Raising a lower bound a few operators at a time: 6 electrons in 5 orbitals of malononitrile

Malononitrile (C₃H₂N₂, SMILES N#CCC#N, with its heavy atoms numbered from the left). Bond lengths in Å: N1–C2 1.14; C3–H6 1.10. We keep 6 electrons in 5 atom-centred combinations of RHF/6-31G orbitals, and freeze the other 28. They are 1 = sp(C3→H6), 2 = s(H6), 3 = sp(N1), 4 = p(N1), 5 = p(C2).

Let a_p and b_p remove an up and a down electron from orbital p, and E_pq = a_p†a_q + b_p†b_q. Then H = Σ h_pq E_pq + ½ Σ (pq|rs) (E_pq E_rs − δ_qr E_ps) is defined by these rounded integrals, with h_pq = h_qp and (pq|rs) = (qp|rs) = (rs|pq). Any others are set to zero. That can drop small repulsion integrals. With that and the rounding, this H is only a model of the active space. Energies are in millihartree.
h11 = −1911, h22 = −1614, h33 = −2658, h44 = −2478, h55 = −1986, h12 = −418, h13 = −5, h14 = −13, h15 = 82, h23 = −5, h24 = 3, h25 = −4, h34 = 5, h35 = −2, h45 = −165
(11|11) = 792, (11|22) = 490, (11|33) = 175, (11|44) = 194, (11|55) = 314, (22|22) = 821, (22|33) = 149, (22|44) = 163, (22|55) = 238, (33|33) = 768, (33|44) = 667, (33|55) = 323, (44|44) = 753, (44|55) = 378, (55|55) = 647
(12|12) = 14, (15|15) = 2, (34|34) = 96, (35|35) = 4, (45|45) = 6
(11|12) = −2, (11|13) = 2, (11|14) = −2, (11|15) = 10, (11|45) = −8, (22|12) = 28, (22|15) = 4, (22|23) = −3, (22|24) = −3, (22|25) = 2, (22|34) = −4, (22|35) = 2, (22|45) = −4, (33|14) = −4, (33|15) = 3, (33|23) = 2, (33|45) = −20, (44|14) = −4, (44|15) = 4, (44|23) = 2, (44|45) = −15, (55|12) = −4, (55|45) = −8
(34|35) = −10

E₀ is the lowest energy of this finite-basis H for 6 electrons with total spin 0. ⟨H⟩ is linear in the moments γ_pq = ⟨E_pq⟩ and Γ(pq|rs) = ⟨E_pq E_rs⟩ − δ_qr γ_ps, the spin-free one- and two-electron reduced density matrices (RDMs). As H is real, we can take the state to be real, with γ_pq = γ_qp and Γ(pq|rs) = Γ(rs|pq) = Γ(qp|sr). Minimizing ⟨H⟩ over all values of the moments that meet a chosen set of necessary conditions is a semidefinite program, and gives a lower bound (the variational 2-RDM method, or bootstrap).

Our operators are the excitations E_pq, the triplet excitations M_pq = √6 b_p†a_q, the singlet pairs S_pq = b_q a_p + b_p a_q, the triplet pairs T_pq = √6 a_q a_p, the hole pairs S† and T†, and c_p = √2 a_p and c†. The square roots only clear fractions. Averaging a state over all directions of its spin leaves γ and Γ unchanged, so we always do so, for trial states too. Then γ and Γ determine the averages of our operators' products. Normal ordering gives
⟨E_pq†E_rs⟩ = δ_pr γ_qs + Γ(qp|rs)
⟨M_pq†M_rs⟩ = 3δ_pr γ_qs − Γ(qp|rs) − 2Γ(qs|rp)
⟨S_pq†S_rs⟩ = Γ(pr|qs) + Γ(ps|qr)
⟨T_pq†T_rs⟩ = Γ(pr|qs) − Γ(ps|qr)
For holes, add 2δ_pq w_rs + 2δ_rs w_pq − δ_ps w_rq − δ_rq w_ps to each Γ(pq|rs), where w = δ − γ.

The N-representability conditions that we impose are:
- Sum rules, two for the number of electrons and one for the total spin: Σ γ_pp = 6, Σ_r Γ(pq|rr) = 5γ_pq and Σ_r Γ(pr|rq) = −γ_pq.
- Box bounds: 0 ≤ γ_pp ≤ 2, 0 ≤ Γ(pp|qq) ≤ 4, and any other γ is within ±1 and Γ within ±2.
- ⟨A†A⟩ ≥ 0 for each single operator A above.
- The square O†O has ⟨O†O⟩ ≥ 0 for every real combination O of the operators in a chosen basis, so that their moment matrix ⟨A†B⟩ is positive semidefinite. It has a block for each type of operator, and the constant 1 counts as type E. Complete blocks give the P (S, T), Q (S†, T†) and G (E, M) conditions.

This H is small enough to diagonalize, so we do that first. To make a trial state, we take the main kets of the exact lowest state, and optimize and round their amplitudes. This trial state, which we don't normalize, gives an upper bound. In its kets, pq creates the singlet pair a_p†b_q† + a_q†b_p†, and pp creates a_p†b_p†.
ψ = 50|11 33 45⟩ + 49|12 33 45⟩ + 39|11 33 44⟩ + 37|12 33 44⟩ + 33|22 33 45⟩ + 32|11 33 55⟩ + 32|12 33 55⟩ + 24|22 33 44⟩ + 22|22 33 55⟩ + 7|14 33 55⟩ − 6|15 33 44⟩ + 6|24 33 55⟩ − 6|25 33 44⟩ + 5|11 24 33⟩ + 3|11 25 33⟩ − 3|11 44 55⟩ − 3|12 44 55⟩ − 3|14 22 33⟩ − 2|15 22 33⟩ − 2|22 44 55⟩
Its energy is U ≈ −9225.162, and its correlation energy, counted from the determinant of its most occupied natural orbitals, is 45. The orbitals hold 1.17, 0.83, 2.00, 1.06 and 0.96 electrons, each rounded separately. By the gap we mean U minus the lower bound, and by a gain or loss a rise or fall of the lower bound. We also solve with complete blocks beforehand, and use that bound and E₀ to judge our progress and decide when to stop.

We start from 31 operators, and add 29 by a quick search that, after each solve, takes the candidate with the highest estimated gain per operator. That gives this basis:
Complete blocks: c, c†
Block E: all but E13, E23, E24, E25, E35, E41, E42, E45, E51, E53 and E54
Block M: M11, M14, M22, M25, M33, M44, M51, M54, M55
Block S: all but S13, S14, S23, S25, S34 and S35
Block S†: all but S13†, S14†, S15†, S34† and S35†
Block T: T12, T24, T25
Block T†: T12†, T23†, T24†, T25†
The bound is then −9231.96.

At each step we look for single operators or small groups that would rule out the current minimizer, and shortlist them, mainly by cheap estimates that use ψ. We try each candidate by solving again, and keep the one that raises the bound most per operator. Those that we show or work through are picked afterwards: the winner, and a sample that favours large gains and violations. Choices are made before rounding, and ties or very near ties are broken arbitrarily. Gains, losses and computed bounds follow from the rounded gaps, so a very small gain or loss shows as zero. Moments, matrix entries, weights and other diagnostics are each rounded from unrounded values, so they can disagree in the last digits, or show as zero when small. Numbers are computed in floating point unless they are called proved. Proved bounds are rounded outwards, and the windows between them come from the printed numbers, as do percentages. By the minimizer we mean the optimal moments, taken near their analytic centre if they aren't unique.

The dual solution is a certificate: it writes ⟨H⟩ as the bound plus nonnegative terms, such as weighted squares. A term's slack is its value in ψ, so the slacks add up to the gap and show where the bound, or ψ, falls short. In a tight certificate, an operator's square can therefore have a large weight only if the operator nearly annihilates ψ. A certificate's split into squares isn't unique, so squares that we quote in different places can come from different splits. If a square averages to −v at the minimizer, forcing it up to zero should raise the bound by about kv²/2, where k is its stiffness. A new operator often gains more than that, since it allows other squares too. One extra solve gives the stiffness of every square: 1/k = gᵀ(∇²Φ)⁻¹g, where g is the gradient of that average with respect to the independent moments, and Φ = −μ Σ log det is the interior-point solver's barrier, summed over the blocks and scalar inequalities, at the central path's point with μ = gap/200.

Step 1. The gap is 6.80. We try 50 candidates, and show 11.
Terms with most slack, taking at most one from each block: the square of T25† + 0.99 T24† + 0.5 T12† + 0.12 T23† with weight 7.1 has 1.4; 6.3(2 − Γ(33|45)) has 0.9; the square of E11 − 0.66 E12 + 0.47 E21 − 0.7 + … with weight 41 has 0.6.
(a) The minimizer has Γ(12|54) = 0.08 (0.89 in ψ; coefficient 0 in ⟨H⟩) and Γ(14|52) = 0.34 (−0.45 in ψ; coefficient 0 in ⟨H⟩). For A = T25†, B = T15† and C = T24†,
⟨A†A⟩ = 6 − 3γ22 − 3γ55 + Γ(22|55) − Γ(25|52) = 1.87
⟨A†B⟩ = −3γ12 + Γ(12|55) − Γ(15|52) = −1.48, ⟨B†B⟩ = 6 − 3γ11 − 3γ55 + Γ(11|55) − Γ(15|51) = 1.21
⟨A†C⟩ = −3γ45 + Γ(22|45) − Γ(24|52) = −1.73, ⟨B†C⟩ = Γ(12|54) − Γ(14|52) = −0.27, ⟨C†C⟩ = 6 − 3γ22 − 3γ44 + Γ(22|44) − Γ(24|42) = 1.60
So O = A + 0.8B + 0.8C has ⟨O†O⟩ = −1.8, against 0.38 in ψ.
Adding T15† would give the enlarged matrix the lowest eigenvalue −0.80, whose eigenvector's square has stiffness 0.065, which suggests a gain of 0.02. It gains 0.11.
(b) The minimizer has Γ(34|53) = −1.00 (−0.93 in ψ; coefficient −20 in ⟨H⟩, counting every term with this moment), γ44 = 1.05, γ45 = 0.91, γ55 = 0.97, Γ(34|43) = −1.04 and Γ(35|53) = −0.97. For O = E35 + 0.9 E34,
⟨O†O⟩ = [γ55 + Γ(35|53)] + 0.81[γ44 + Γ(34|43)] + 1.8[γ45 + Γ(34|53)] = 0.000 + 0.008 − 0.162 = −0.154, against 0.004 in ψ.
Adding E35 would give eigenvalue −0.14 and stiffness 0.23, so we expect less than 0.01. It gains 2.43.
(c) The minimizer has Γ(25|34) = −0.04 (0.00 in ψ; coefficient 0 in ⟨H⟩) and Γ(24|35) = 0.028 (0.000 in ψ; coefficient 0 in ⟨H⟩). For A = T23† and B = T45†,
⟨A†A⟩ = 6 − 3γ22 − 3γ33 + Γ(22|33) − Γ(23|32) = 0.00
⟨A†B⟩ = Γ(24|35) − Γ(25|34) = 0.069, ⟨B†B⟩ = 6 − 3γ44 − 3γ55 + Γ(44|55) − Γ(45|54) = 0
So O = A − B has ⟨O†O⟩ = −0.14, against 0.015 in ψ.
Adding T45† would give eigenvalue −0.11 and stiffness 5.6, so we expect 0.03. It gains 0.05.
Gains from other candidates: E25 → 0.20; E45 → 2.01; M23 → 0.00; M34 → 0.00; S15† → 1.20; S34† → 0.02; T14 and T15 → 0.18; T14† and T15† → 0.42.
We keep E35, which moves an electron from p(C2) to sp(N1). Since E35 puts an electron into the nearly full sp(N1), it nearly annihilates ψ, and its square averages to only 0.0024 there. The new certificate has E35 in the square of E35 + 0.23 E34 + 0.03 E22 − 0.05 + …, with weight 60, and its cross terms with E35 supply 3.1 of the coefficient 4 of Γ(22|35) in ⟨H⟩.

Step 2. The gap is 4.37. We try 50 candidates, and show 6.
Slack in each block or other part of the certificate, leaving out any that rounds to zero: E 1.19, M 0.36, S 0.45, S† 0.91, T 0.14, T† 0.71, c 0.35, c† 0.26.
Terms with most slack: the square of T12† + 0.98 T25† + 0.9 T24† + 0.04 T23† with weight 3.6 has 0.6; the square of S55† − 0.86 S44† − 0.39 S25† − 0.39 S24† + … with weight 18 has 0.5.
The off-diagonal moments that lower the minimizer's energy most, relative to ψ, are γ15 = −0.145 (−0.124 in ψ; coefficient 164 in ⟨H⟩), Γ(34|34) = −0.035 (−0.026 in ψ; coefficient 96 in ⟨H⟩) and Γ(11|45) = 1.13 (1.09 in ψ; coefficient −16 in ⟨H⟩).
The minimizer has Γ(13|53) = 0.26 (0.00 in ψ; coefficient 0 in ⟨H⟩), γ11 = 1.17, γ33 = 1.99, γ55 = 0.97, Γ(11|55) = 1.10, Γ(15|51) = −0.49 and Γ(33|33) = 1.98. For O = S33† − 0.6 S15†,
⟨O†O⟩ = [4 − 4γ33 + 2Γ(33|33)] + 0.36[2 − γ11 − γ55 + Γ(11|55) + Γ(15|51)] − 2.4Γ(13|53) = 0.00 + 0.17 − 0.62 = −0.45, against 0.17 in ψ.
Adding S15† would give eigenvalue −0.47 and stiffness 0.21, so we expect 0.02. It gains 0.90.
Other candidates:
add | lowest eigenvector of the enlarged matrix | eigenvalue −v | eigenvector's square in ψ | k | kv²/2 | gain
E41 | 0.7 E52 − 0.6 E41 + 0.2 E44 − 0.2 E34 + … | −0.25 | 0.69 | 0.24 | 0.01 | 0.98
M34 | 0.8 M34 − 0.5 M54 − 0.3 M44 + 0.1 M25 + … | −0.10 | 0.036 | 0.025 | <0.01 | 0.00
M41 | 0.5 M51 − 0.4 M54 + 0.4 M41 + 0.4 M55 + … | −0.034 | 0.043 | 73 | 0.04 | 0.11
S14† | 0.6 S24† + 0.5 S14† + 0.5 S25† − 0.2 S45† + … | −0.19 | 0.067 | 0.013 | <0.01 | 0.17
T15† | 0.6 T25† + 0.6 T15† + 0.6 T24† − 0.06 T12† + … | −1.1 | 0.29 | 0.041 | 0.02 | 0.08
We keep E41, which moves an electron from sp(C3→H6) to p(N1). The new certificate has E41 in the square of E22 + 0.38 E11 − 0.2 E44 + 0.12 E41 − 0.91 + …, with weight 99, and its cross terms with E41 supply all of the coefficient −26 of γ14 in ⟨H⟩.

Step 3. The gap is 3.39. We try 50 candidates, and show 9.
The minimizer has γ25 = 0.007 (−0.027 in ψ; coefficient −8 in ⟨H⟩) and Γ(11|22) = 0.577 (0.570 in ψ). For A = M11, B = M22, C = M42 and D = M25,
⟨A†A⟩ = 3γ11 − 3Γ(11|11) = 1.7279
⟨A†B⟩ = −Γ(11|22) − 2Γ(12|21) = −1.6958, ⟨B†B⟩ = 3γ22 − 3Γ(22|22) = 1.7271
⟨A†C⟩ = −Γ(11|24) − 2Γ(12|41) = −0.085, ⟨B†C⟩ = −3Γ(22|24) = −0.132, ⟨C†C⟩ = 3γ22 − 2Γ(22|44) − Γ(24|42) = 1.16
⟨A†D⟩ = −Γ(11|25) − 2Γ(12|51) = 0.209, ⟨B†D⟩ = 3γ25 − 3Γ(22|25) = 0.017, ⟨C†D⟩ = −3Γ(24|25) = 0.00, ⟨D†D⟩ = 3γ55 − 2Γ(22|55) − Γ(25|52) = 1.72
So O = A + B + 0.2C − 0.13D has ⟨O†O⟩ = −0.0067, against 0.010 in ψ.
Adding M42 would give eigenvalue −0.031 and stiffness 0.20, so we expect less than 0.01. It gains 0.00.
Other candidates:
add | eigenvector | −v | in ψ | k | kv²/2 | gain
E13 | 0.9 E35 − 0.3 E13 − 0.1 E34 − 0.07 E43 + … | −0.11 | 0.093 | 8.4 | 0.05 | 0.18
M32 | 0.7 M32 − 0.4 M44 + 0.3 M11 + 0.3 M22 + … | −0.069 | 0.0049 | 0.0069 | <0.01 | 0.03
M41 | 0.6 M54 − 0.5 M41 + 0.4 M44 − 0.4 M51 + … | −0.079 | 0.043 | 62 | 0.19 | 0.35
S14† | 0.6 S24† + 0.5 S14† + 0.5 S25† + 0.2 S33† + … | −0.19 | 0.068 | 0.011 | <0.01 | 0.12
S15† | 0.7 S33† − 0.6 S15† − 0.2 S25† + 0.1 S24† + … | −0.58 | 0.022 | 0.19 | 0.03 | 0.69
T14† | 0.7 T24† + 0.5 T14† + 0.5 T25† + 0.08 T12† + … | −0.61 | 0.14 | 0.011 | <0.01 | 0.00
T14†, T15† | 0.5 T25† + 0.5 T14† + 0.5 T24† + 0.4 T15† + … | −0.91 | 0.035 | 0.013 | 0.01 | 0.15
T45† | 0.7 T45† − 0.5 T24† − 0.4 T25† − 0.2 T12† + … | −0.13 | 0.035 | 4.0 | 0.03 | 0.12
We keep S15†, which puts a singlet pair into sp(C3→H6) and p(C2). The new certificate has S15† in the square of S11† − 0.51 S22† − 0.27 S45† − 0.25 S15† − 0.1 S55† + …, with weight 29, and its cross terms with S15† supply 26 of the coefficient 164 of γ15 in ⟨H⟩.

Step 4. The gap is 2.695. We try 51 candidates, and show 10.
Slack by part: E 0.89, M 0.32, S 0.34, S† 0.60, T 0.03, T† 0.52.
Terms with most slack: the square of T12† + 0.48 T25† + 0.38 T24† − 0.12 T23† with weight 14 has 0.5; the square of S11† + 0.83 S25† − 0.8 S33† + 0.79 S24† + … with weight 5.7 has 0.33; the square of E22 + 0.79 E12 − 0.59 E11 − 0.54 E21 + … with weight 141 has 0.32.
Off the diagonal, the energy is lowered most by γ15 = −0.133 (−0.124 in ψ; coefficient 164 in ⟨H⟩), Γ(34|34) = −0.036 (−0.026 in ψ; coefficient 96 in ⟨H⟩) and Γ(11|45) = 1.14 (1.09 in ψ; coefficient −16 in ⟨H⟩).
The minimizer has Γ(22|45) = 0.69 (0.77 in ψ; coefficient −8 in ⟨H⟩) and Γ(12|34) = −0.05 (0.00 in ψ; coefficient 0 in ⟨H⟩). For A = T13†, B = T24† and C = T25†,
⟨A†A⟩ = 6 − 3γ11 − 3γ33 + Γ(11|33) − Γ(13|31) = 0.009
⟨A†B⟩ = Γ(12|34) − Γ(14|32) = −0.061, ⟨B†B⟩ = 6 − 3γ22 − 3γ44 + Γ(22|44) − Γ(24|42) = 1.59
⟨A†C⟩ = Γ(12|35) − Γ(15|32) = 0.006, ⟨B†C⟩ = −3γ45 + Γ(22|45) − Γ(24|52) = −1.733, ⟨C†C⟩ = 6 − 3γ22 − 3γ55 + Γ(22|55) − Γ(25|52) = 1.89
So O = A + 0.8B + 0.7C has ⟨O†O⟩ = −0.077, against 0.12 in ψ.
Adding T13† would give eigenvalue −0.037 and stiffness 0.015, so we expect less than 0.001. It gains 0.002. The new minimizer satisfies this square mainly by moving Γ(15|32) from 0 to −0.059.
Other candidates:
add | eigenvector | −v | in ψ | k | kv²/2 | gain
E25 | 0.8 E34 − 0.5 E25 − 0.3 E15 + 0.1 E41 + … | −0.18 | 0.036 | 0.82 | 0.013 | 0.010
E45 | 0.6 E45 + 0.5 E21 − 0.4 E44 − 0.3 E33 + … | −0.49 | 0.11 | 0.018 | 0.002 | 0.141
E54 | 0.6 E12 + 0.5 E54 − 0.3 E11 − 0.3 E55 + … | −0.54 | 0.11 | 0.014 | 0.002 | 0.002
M24 | 0.6 M24 − 0.4 M25 + 0.3 M14 + 0.3 M11 + … | −0.12 | 0.035 | 0.026 | <0.001 | 0.090
M41 | 0.5 M44 − 0.4 M41 − 0.4 M22 − 0.4 M11 + … | −0.014 | 0.031 | 130 | 0.013 | 0.043
M43 | 0.7 M33 − 0.5 M55 + 0.4 M54 − 0.07 M43 + … | −0.013 | 0.018 | 0.18 | <0.001 | 0.034
S25 | 0.6 S25 − 0.6 S15 + 0.3 S22 − 0.3 S55 + … | −0.059 | 0.0075 | 20 | 0.035 | 0.248
T14† | 0.7 T24† + 0.5 T25† + 0.5 T14† + 0.07 T12† + … | −0.55 | 0.14 | 0.013 | 0.002 | 0.000
T15† | 0.7 T25† + 0.5 T15† + 0.4 T24† − 0.07 T12† + … | −0.20 | 0.045 | 4.0 | 0.080 | 0.093
We keep S25, which takes a singlet pair from s(H6) and p(C2). The operator S25 − 0.8 S15 takes an electron from the antibonding combination of s(H6) and sp(C3→H6), φ2 − 0.8φ1 (where φ_p is orbital p), which holds only 0.02 electrons. So its square averages to only 0.017 in ψ, against 0.40 for S25 alone. The new certificate has S25 in the square of S15 − 0.91 S44 − 0.85 S22 − 0.65 S25 + …, with weight 6.6.

Step 5. The gap is 2.447. We try 50 candidates, and show 7.
The minimizer has Γ(25|43) = 0.14 (0.00 in ψ; coefficient 0 in ⟨H⟩). For A = E43, B = E52, C = E53 and D = E41,
⟨A†A⟩ = γ33 + Γ(34|43) = 0.949
⟨A†B⟩ = Γ(25|43) = 0.141, ⟨B†B⟩ = γ22 + Γ(25|52) = 0.388
⟨A†C⟩ = Γ(34|53) = −0.930, ⟨B†C⟩ = γ23 + Γ(25|53) = −0.008, ⟨C†C⟩ = γ33 + Γ(35|53) = 1.037
⟨A†D⟩ = γ13 + Γ(14|43) = −0.001, ⟨B†D⟩ = Γ(14|52) = −0.380, ⟨C†D⟩ = Γ(14|53) = 0.006, ⟨D†D⟩ = γ11 + Γ(14|41) = 0.517
So O = A − B + 0.8C − 0.7D has ⟨O†O⟩ = −0.041, against 0.20 in ψ.
Adding E53 would give eigenvalue −0.040 and stiffness 0.081, so we expect less than 0.001. It gains 0.184.
Other candidates:
add | eigenvector | −v | in ψ | k | kv²/2 | gain
E51 | 0.6 E51 + 0.6 E34 − 0.4 E52 + 0.3 E41 + … | −0.12 | 0.016 | 0.36 | 0.003 | 0.216
E54 | 0.6 E12 + 0.5 E54 − 0.3 E11 − 0.3 E55 + … | −0.53 | 0.11 | 0.013 | 0.002 | 0.014
S13† | 0.7 S13† + 0.5 S45† + 0.5 S44† + 0.2 S55† + … | −0.082 | 0.0009 | 0.018 | <0.001 | 0.045
T45 | 0.7 T12 − 0.7 T45 + 0.04 T25 + … | −0.15 | 0.005 | 1.3 | 0.015 | 0.009
T14† | 0.7 T24† + 0.5 T14† + 0.5 T25† + 0.08 T12† + … | −0.59 | 0.14 | 0.012 | 0.002 | 0.000
T15† | 0.8 T25† + 0.5 T15† + 0.4 T24† − 0.08 T23† + … | −0.080 | 0.040 | 8.0 | 0.026 | 0.036
We keep E51, which moves an electron from sp(C3→H6) to p(C2). The operator E51 + 1.1 E41 puts an electron into the bonding combination of p(C2) and p(N1), φ5 + 1.1φ4, which already holds 1.94 electrons. So its square averages to only 0.085 in ψ, against 0.62 for E51 alone. The new certificate has E51 in the square of E11 + 0.74 E22 − 0.21 E51 − 0.07 E41 − 0.06 E55 − 1.62 + …, with weight 193, and its cross terms with E51 supply 135 of the coefficient 164 of γ15 in ⟨H⟩.

Step 6. The gap is 2.231. We try 50 candidates, and show 13.
(a) The minimizer has Γ(25|43) = 0.13 (0.00 in ψ; coefficient 0 in ⟨H⟩). For A = E52, B = E43, C = E51 and D = E53,
⟨A†A⟩ = γ22 + Γ(25|52) = 0.392
⟨A†B⟩ = Γ(25|43) = 0.126, ⟨B†B⟩ = γ33 + Γ(34|43) = 0.95
⟨A†C⟩ = γ12 + Γ(15|52) = 0.484, ⟨B†C⟩ = Γ(15|43) = 0.001, ⟨C†C⟩ = γ11 + Γ(15|51) = 0.66
⟨A†D⟩ = γ23 + Γ(25|53) = −0.004, ⟨B†D⟩ = Γ(34|53) = −0.931, ⟨C†D⟩ = γ13 + Γ(15|53) = 0.005, ⟨D†D⟩ = γ33 + Γ(35|53) = 1.04
So O = A − 0.7B − 0.7C − 0.6D has ⟨O†O⟩ = −0.071, against 0.087 in ψ.
Adding E53 would give eigenvalue −0.047 and stiffness 0.047, so we expect less than 0.001. It gains 0.229.
(b) The minimizer has Γ(12|45) = 0 (0.91 in ψ; coefficient 0 in ⟨H⟩). For A = S15, B = S25 and C = S14,
⟨A†A⟩ = Γ(11|55) + Γ(15|51) = 0.59
⟨A†B⟩ = Γ(12|55) + Γ(15|52) = 0.45, ⟨B†B⟩ = Γ(22|55) + Γ(25|52) = 0.37
⟨A†C⟩ = Γ(11|45) + Γ(14|51) = 0.56, ⟨B†C⟩ = Γ(12|45) + Γ(15|42) = 0, ⟨C†C⟩ = Γ(11|44) + Γ(14|41) = 0.59
So O = A − 0.8B − 0.7C has ⟨O†O⟩ = −0.39, against 0.13 in ψ.
Adding S14 would give eigenvalue −0.25 and stiffness 0.0061, so we expect less than 0.001. It gains 0.000.
Gains from other candidates: E54 → 0.047; M23 → 0.000; M41 and M42 → 0.049; M43 → 0.085; M45 → 0.051; M53 → 0.047; S13† → 0.063; S34† → 0.041; T13† → 0.029; T14† → 0.000; T45† → 0.011.
We keep E53, which moves an electron from sp(N1) to p(C2). The operator E53 + 1.1 E43 puts an electron into the bonding combination of p(C2) and p(N1), φ5 + 1.1φ4, which already holds 1.94 electrons. So its square averages to only 0.14 in ψ, against 1.0 for E53 alone. The new certificate has E53 in the square of E34 + 0.21 E35 − 0.16 E53 − 0.13 E43 + …, with weight 95.

Step 7. The gap is 2.002. We try 49 candidates, and show 7.
Off the diagonal, the energy is lowered most by γ15 = −0.131 (−0.124 in ψ; coefficient 164 in ⟨H⟩), Γ(11|45) = 1.14 (1.09 in ψ; coefficient −16 in ⟨H⟩) and Γ(34|34) = −0.033 (−0.026 in ψ; coefficient 96 in ⟨H⟩).
add | eigenvector | −v | in ψ | k | kv²/2 | gain
E25 | 0.6 E25 + 0.5 E35 − 0.5 E34 + 0.3 E15 + … | −0.18 | 0.017 | 2.3 | 0.037 | 0.122
E54 | 0.6 E12 + 0.5 E54 − 0.3 E11 − 0.3 E55 + … | −0.54 | 0.11 | 0.011 | 0.002 | 0.026
M24 | 0.5 M24 − 0.5 M33 + 0.4 M11 − 0.3 M25 + … | −0.057 | 0.023 | 0.013 | <0.001 | 0.160
M41, M42 | 0.7 M41 − 0.5 M42 + 0.5 M51 − 0.1 M11 + … | −0.62 | 0.16 | 0.0036 | 0.001 | 0.063
S35 | 0.6 S25 − 0.5 S55 − 0.4 S15 + 0.1 S35 + … | −0.0078 | 0.024 | 0.10 | <0.001 | 0.005
S13† | 0.7 S13† + 0.4 S25† + 0.3 S55† + 0.3 S15† + … | −0.010 | 0.0041 | 210 | 0.011 | 0.023
T15 | 0.7 T15 − 0.6 T25 − 0.3 T24 + 0.1 T12 | −0.019 | 0.048 | 100 | 0.018 | 0.023
We keep M24, which moves an electron from p(N1) to s(H6) and flips its spin. The operator M24 − 1.1 M25 takes an electron from the antibonding combination of p(N1) and p(C2), φ4 − 1.1φ5, which holds only 0.07 electrons. So its square averages to only 0.28 in ψ, against 1.9 for M24 alone. The new certificate has M24 in the square of M55 − 0.83 M54 + 0.37 M44 − 0.2 M24 + 0.19 M25 + …, with weight 21.

Step 8. The gap is 1.842. We try 44 candidates, and show 13.
Terms with most slack: the square of E11 − 0.88 E12 − 0.69 E22 + 0.53 E21 + … with weight 97 has 0.26; the square of M11 + 0.96 M22 − 0.54 M54 − 0.24 M44 + … with weight 56 has 0.22; the square of S11† + 0.75 S12† + 0.72 S25† − 0.67 S44† + … with weight 10 has 0.20.
(a) The minimizer has Γ(25|43) = 0.115 (0.00 in ψ; coefficient 0 in ⟨H⟩), γ44 = 1.052, γ55 = 0.96, Γ(25|52) = −0.43 and Γ(34|43) = −1.047. For O = E34 − 0.2 E25,
⟨O†O⟩ = [γ44 + Γ(34|43)] + 0.04[γ55 + Γ(25|52)] − 0.4Γ(25|43) = 0.005 + 0.021 − 0.046 = −0.020, against 0.025 in ψ.
Adding E25 would give eigenvalue −0.14 and stiffness 2.9, so we expect 0.028. It gains 0.129.
(b) The minimizer has Γ(12|45) = 0 (0.91 in ψ; coefficient 0 in ⟨H⟩). For A = S24†, B = S14† and C = S25†,
⟨A†A⟩ = 2 − γ22 − γ44 + Γ(22|44) + Γ(24|42) = 0.58
⟨A†B⟩ = −γ12 + Γ(12|44) + Γ(14|42) = −0.45, ⟨B†B⟩ = 2 − γ11 − γ44 + Γ(11|44) + Γ(14|41) = 0.38
⟨A†C⟩ = −γ45 + Γ(22|45) + Γ(24|52) = −0.57, ⟨B†C⟩ = Γ(12|45) + Γ(15|42) = 0, ⟨C†C⟩ = 2 − γ22 − γ55 + Γ(22|55) + Γ(25|52) = 0.59
So O = A + 0.8B + 0.7C has ⟨O†O⟩ = −0.41, against 0.13 in ψ.
Adding S14† would give eigenvalue −0.26 and stiffness 0.0055, so we expect less than 0.001. It gains 0.194.
(c) The minimizer has Γ(34|44) = −0.034 (0.000 in ψ; coefficient 0 in ⟨H⟩) and Γ(34|45) = −0.05 (0.00 in ψ; coefficient 0 in ⟨H⟩). For A = M34, B = M54 and C = M44,
⟨A†A⟩ = 3γ44 − 2Γ(33|44) − Γ(34|43) = 0.01
⟨A†B⟩ = −Γ(34|45) − 2Γ(35|44) = 0.005, ⟨B†B⟩ = 3γ44 − 2Γ(44|55) − Γ(45|54) = 1.13
⟨A†C⟩ = −3Γ(34|44) = 0.10, ⟨B†C⟩ = −3Γ(44|45) = −1.50, ⟨C†C⟩ = 3γ44 − 3Γ(44|44) = 2.00
So O = A − 0.8B − 0.6C has ⟨O†O⟩ = −0.11, against 0.016 in ψ.
Adding M34 would give eigenvalue −0.090 and stiffness 0.0079, so we expect less than 0.001. It gains 0.027.
Gains from other candidates: E24 → 0.080; E42 → 0.147; M15 → 0.001; M21 → 0.171; M42 → 0.017; M45 → 0.047; S14 → 0.156; T14† → 0.007; T35† → 0.010; T45† → 0.090.
We keep S14†, which puts a singlet pair into sp(C3→H6) and p(N1). The operator S14† + 0.8 S24† puts an electron into the bonding combination of sp(C3→H6) and s(H6), φ1 + 0.8φ2, which already holds 1.97 electrons. So its square averages to only 0.035 in ψ, against 0.40 for S14† alone. The new certificate has S14† in the square of S11† + 0.66 S12† + 0.23 S14† − 0.21 S44† + 0.12 S24† + …, with weight 42, and its cross terms with S14† supply all of the coefficient −8 of Γ(14|44) in ⟨H⟩.

Step 9. The gap is 1.648. We try 48 candidates, and show 7.
Slack by part: single operators 0.01, E 0.75, M 0.39, S 0.22, S† 0.23, T† 0.05.
add | eigenvector | −v | in ψ | k | kv²/2 | gain
E24 | 0.7 E14 − 0.5 E15 + 0.5 E24 − 0.2 E34 + … | −0.26 | 0.086 | 0.031 | 0.001 | 0.074
E42 | 0.6 E42 − 0.6 E51 − 0.5 E41 + 0.3 E52 + … | −0.40 | 0.049 | 0.020 | 0.002 | 0.176
E54 | 0.6 E12 + 0.5 E54 − 0.4 E55 − 0.3 E11 + … | −0.39 | 0.078 | 0.021 | 0.002 | 0.018
M12 | 0.7 M12 + 0.6 M54 + 0.2 M44 − 0.2 M55 + … | −0.57 | 0.011 | 0.012 | 0.002 | 0.005
M21 | 0.6 M21 − 0.6 M54 + 0.3 M55 − 0.3 M22 + … | −0.018 | 0.0021 | 63 | 0.010 | 0.047
T45 | 0.7 T12 − 0.7 T45 + 0.07 T24 + … | −0.049 | 0.0039 | 14 | 0.017 | 0.015
T14† | 0.7 T24† + 0.5 T14† + 0.5 T25† + 0.1 T12† + … | −0.62 | 0.14 | 0.0081 | 0.002 | 0.000
We keep E42, which moves an electron from s(H6) to p(N1). The new certificate has E42 in the square of E22 + 0.49 E12 + 0.09 E42 − 0.8 + …, with weight 185.

Step 10. The gap is 1.472. We try 47 candidates, and show 8.
(a) The minimizer has Γ(24|43) = 0.04 (0.00 in ψ; coefficient 0 in ⟨H⟩) and Γ(15|42) = −0.51 (−0.46 in ψ; coefficient 0 in ⟨H⟩). For A = E34, B = E35, C = E15 and D = E24,
⟨A†A⟩ = γ44 + Γ(34|43) = 0.004
⟨A†B⟩ = γ45 + Γ(34|53) = −0.001, ⟨B†B⟩ = γ55 + Γ(35|53) = 0.004
⟨A†C⟩ = Γ(15|43) = 0.001, ⟨B†C⟩ = Γ(15|53) = −0.012, ⟨C†C⟩ = γ55 + Γ(15|51) = 0.46
⟨A†D⟩ = Γ(24|43) = 0.045, ⟨B†D⟩ = Γ(24|53) = −0.034, ⟨C†D⟩ = Γ(15|42) = −0.512, ⟨D†D⟩ = γ44 + Γ(24|42) = 0.67
So O = A − B − 0.7C − 0.6D has ⟨O†O⟩ = −0.066, against 0.046 in ψ.
Adding E24 would give eigenvalue −0.049 and stiffness 1.0, so we expect 0.001. It gains 0.235.
(b) The minimizer has Γ(34|44) = −0.024 (0.000 in ψ; coefficient 0 in ⟨H⟩) and Γ(34|45) = −0.04 (0.00 in ψ; coefficient 0 in ⟨H⟩). For A = M34, B = M54 and C = M44,
⟨A†A⟩ = 3γ44 − 2Γ(33|44) − Γ(34|43) = 0.012
⟨A†B⟩ = −Γ(34|45) − 2Γ(35|44) = 0.002, ⟨B†B⟩ = 3γ44 − 2Γ(44|55) − Γ(45|54) = 1.13
⟨A†C⟩ = −3Γ(34|44) = 0.071, ⟨B†C⟩ = −3Γ(44|45) = −1.497, ⟨C†C⟩ = 3γ44 − 3Γ(44|44) = 2.00
So O = A − 0.8B − 0.6C has ⟨O†O⟩ = −0.070, against 0.016 in ψ.
Adding M34 would give eigenvalue −0.057 and stiffness 0.011, so we expect less than 0.001. It gains 0.013.
Gains from other candidates: E25 → 0.053; M45 → 0.058; T14 → 0.060; T14† → 0.065; T34† → 0.023; T45† → 0.076.
We keep E24, which moves an electron from p(N1) to s(H6).

Step 11. The gap is 1.237. We try 45 candidates, and show 8.
Off the diagonal, the energy is lowered most by γ15 = −0.129 (−0.124 in ψ; coefficient 164 in ⟨H⟩), Γ(34|34) = −0.032 (−0.026 in ψ; coefficient 96 in ⟨H⟩), γ34 = −0.020 (0.000 in ψ; coefficient 10 in ⟨H⟩) and Γ(34|35) = 0.049 (0.040 in ψ; coefficient −20 in ⟨H⟩).
add | eigenvector | −v | in ψ | k | kv²/2 | gain
E45, E54 | 0.4 E32 − 0.4 E55 + 0.4 E44 + 0.4 E34 + … | −0.042 | 0.0008 | 0.012 | <0.001 | 0.190
M12 | 0.7 M12 − 0.5 M54 + 0.3 M22 − 0.3 M33 + … | −0.0031 | 0.0032 | 72 | <0.001 | 0.007
M34 | 0.7 M34 − 0.6 M54 + 0.3 M55 − 0.2 M24 + … | −0.055 | 0.0087 | 0.019 | <0.001 | 0.021
M45 | 0.6 M33 + 0.5 M45 − 0.4 M22 − 0.4 M11 + … | −0.0021 | 0.0018 | 8600 | 0.019 | 0.035
M53 | 0.7 M33 − 0.5 M55 + 0.3 M54 + 0.03 M53 + … | −0.0035 | 0.0053 | 2600 | 0.016 | 0.023
S13, S23 | 0.8 S22 − 0.4 S12 − 0.3 S23 + 0.2 S13 + … | −0.0030 | 0.0028 | 1200 | 0.005 | 0.028
S13† | 0.7 S13† + 0.4 S23† + 0.3 S55† − 0.2 S25† + … | −0.0060 | 0.0015 | 470 | 0.008 | 0.019
S34† | 0.7 S34† + 0.5 S45† + 0.4 S44† + 0.3 S55† + … | −0.041 | 0.0004 | 0.0038 | <0.001 | 0.048
We keep E45 and E54. To see why E55 and E54 go together, note that E55|12 33 55⟩ = E54|12 33 45⟩. These kets have amplitudes 32 and 49 in ψ, so they cancel in E55 − 0.65 E54. Its square averages to 0.19 in ψ, against 1.2 for E55 alone. The new certificate has E54 in the square of E44 − 0.9 E55 + 0.62 E54 + 1.21 + …, with weight 40.

Step 12. The gap is 1.047. We try 40 candidates.
Terms with most slack: the square of M54 − 0.67 M11 − 0.64 M22 + 0.53 M44 + … with weight 44 has 0.19; the square of E11 − 0.69 E12 + 0.43 E21 − 0.53 + … with weight 151 has 0.16; the square of S12 − 0.92 S45 + 0.88 S55 − 0.76 S11 + … with weight 15 has 0.07.
As a check, we then solve for each operator not yet in block E, with these gains: E13 → 0.021; E23 → 0.086; E25 → 0.041.
And for each not yet in block M: M12 → 0.085; M13 → 0.006; M15 → 0.035; M21 → 0.076; M23 → 0.004; M31 → 0.000; M32 → 0.039; M34 → 0.005; M35 → 0.018; M41 → 0.029; M42 → 0.024; M43 → 0.007; M45 → 0.032; M52 → 0.013; M53 → 0.008.
And for each not yet in block S: S13 → 0.004; S14 → 0.023; S23 → 0.010; S34 → 0.002; S35 → 0.002.
And for each not yet in block S†: S13† → 0.016; S34† → 0.065; S35† → 0.012.
And for each not yet in block T: T13 → 0.000; T14 → 0.006; T15 → 0.003; T23 → 0.000; T34 → 0.000; T35 → 0.000; T45 → 0.000.
And for each not yet in block T†: T13† → 0.007; T14† → 0.012; T15† → 0.002; T34† → 0.040; T35† → 0.012; T45† → 0.024.
The best of these is also the best of our candidates. We keep E23, which moves an electron from sp(N1) to s(H6).

Step 13. The gap is 0.961. We try 39 candidates, and show 9.
Slack by part: E 0.46, M 0.28, S 0.11, S† 0.09, T† 0.02.
(a) The minimizer has Γ(12|31) = 0.020 (0.000 in ψ; coefficient 0 in ⟨H⟩) and Γ(11|23) = −0.007 (0.000 in ψ; coefficient 0 in ⟨H⟩). For A = T12†, B = T13† and C = T25†,
⟨A†A⟩ = 6 − 3γ11 − 3γ22 + Γ(11|22) − Γ(12|21) = 0.038
⟨A†B⟩ = −3γ23 + Γ(11|23) − Γ(12|31) = −0.020, ⟨B†B⟩ = 6 − 3γ11 − 3γ33 + Γ(11|33) − Γ(13|31) = 0.005
⟨A†C⟩ = 3γ15 + Γ(12|25) − Γ(15|22) = −0.27, ⟨B†C⟩ = Γ(12|35) − Γ(15|32) = 0.00, ⟨C†C⟩ = 6 − 3γ22 − 3γ55 + Γ(22|55) − Γ(25|52) = 1.90
So O = A + 0.9B + 0.1C has ⟨O†O⟩ = −0.029, against 0.0061 in ψ.
Adding T13† would give eigenvalue −0.018 and stiffness 330, so we expect 0.053. It gains 0.036.
(b) The minimizer has Γ(15|42) = −0.53 (−0.46 in ψ; coefficient 0 in ⟨H⟩). For A = M12, B = M54, C = M22 and D = M55,
⟨A†A⟩ = 3γ22 − 2Γ(11|22) − Γ(12|21) = 0.770
⟨A†B⟩ = −Γ(12|45) − 2Γ(15|42) = 0.114, ⟨B†B⟩ = 3γ44 − 2Γ(44|55) − Γ(45|54) = 1.139
⟨A†C⟩ = −3Γ(12|22) = −1.133, ⟨B†C⟩ = −Γ(22|45) − 2Γ(24|52) = 0.026, ⟨C†C⟩ = 3γ22 − 3Γ(22|22) = 1.72
⟨A†D⟩ = −Γ(12|55) − 2Γ(15|52) = 0.013, ⟨B†D⟩ = 3γ45 − 3Γ(45|55) = 1.483, ⟨C†D⟩ = −Γ(22|55) − 2Γ(25|52) = 0.109, ⟨D†D⟩ = 3γ55 − 3Γ(55|55) = 1.99
So O = A − 0.9B + 0.6C + 0.6D has ⟨O†O⟩ = −0.072, against 0.027 in ψ.
Adding M12 would give eigenvalue −0.033 and stiffness 88, so we expect 0.048. It gains 0.086.
Gains from other candidates: E25 → 0.074; M21 → 0.079; M32 → 0.037; S13 and S23 → 0.056; S13† → 0.009; S35† → 0.022; T34† → 0.029.
We keep M12, which moves an electron from s(H6) to sp(C3→H6) and flips its spin. The new certificate has M12 in the square of M22 + 0.76 M11 + 0.38 M12 + 0.023 M55 + …, with weight 94, and its cross terms with M12 supply −1.6 of the coefficient −8 of Γ(12|55) in ⟨H⟩.

With 14 operators added, the bound is −9226.037 and the gap is 0.875. We stop here, because little is left to gain in this way.

To judge what completing one block would gain, we can add up kv²/2 over the negative eigenvectors that it would have at the last minimizer:
block | lowest eigenvalue | Σ kv²/2 | gain
E | −0.026 | <0.001 | 0.063
M | −0.060 | 0.002 | 0.283
S | −0.012 | <0.001 | 0.061
S† | −0.033 | 0.001 | 0.085
T | −0.0045 | <0.001 | 0.045
T† | −0.022 | <0.001 | 0.136
Completing every block, which gives all of P, Q and G, would leave a gap of 0.525. Adding the T1 and T2 conditions as well, ⟨O†O + OO†⟩ ≥ 0 for every cubic O, would leave 0.351.

To see which of the first 12 choices still matter, we take each out of the final basis in turn:
operators | gain when added | loss if removed now
E35 | 2.43 | 0.170
E41 | 0.98 | 0.220
S15† | 0.69 | 0.209
S25 | 0.248 | 0.035
E51 | 0.216 | 0.240
E53 | 0.229 | 0.134
M24 | 0.160 | 0.078
S14† | 0.194 | 0.097
E42 | 0.176 | 0.085
E24 | 0.235 | 0.031
E45, E54 | 0.190 | 0.334
E23 | 0.086 | 0.087

The sum-of-squares certificate for the conditions that we chose, rounded to rational numbers and verified in exact arithmetic, proves E₀ ≥ −9226.038. These are some of its main squares:
weight | operator | slack
565 | E22 + 0.38 E11 + 0.31 E12 − 1.23 + … | 0.11
295 | E11 − 0.5 E12 + 0.33 E21 − 0.91 + … | 0.13
129 | M22 + 0.83 M11 + 0.28 M12 − 0.14 M51 + … | 0.17
111 | S12† + 0.68 S11† + 0.54 S22† − 0.13 S15† + … | 0.03
80 | S44† + 0.71 S45† + 0.08 S55† + 0.03 S24† + … | 0.01
35 | M54 + 0.71 M44 − 0.05 M11 + 0.04 M24 + … | 0.11

With the trial state, we have proved −9226.038 ≤ E₀ ≤ −9225.162, a window of 0.876, or 1.9% of ψ's correlation energy. Our earlier diagonalization gave E₀ ≈ −9225.513, so the lower bound is off by 0.525 and the upper by 0.351.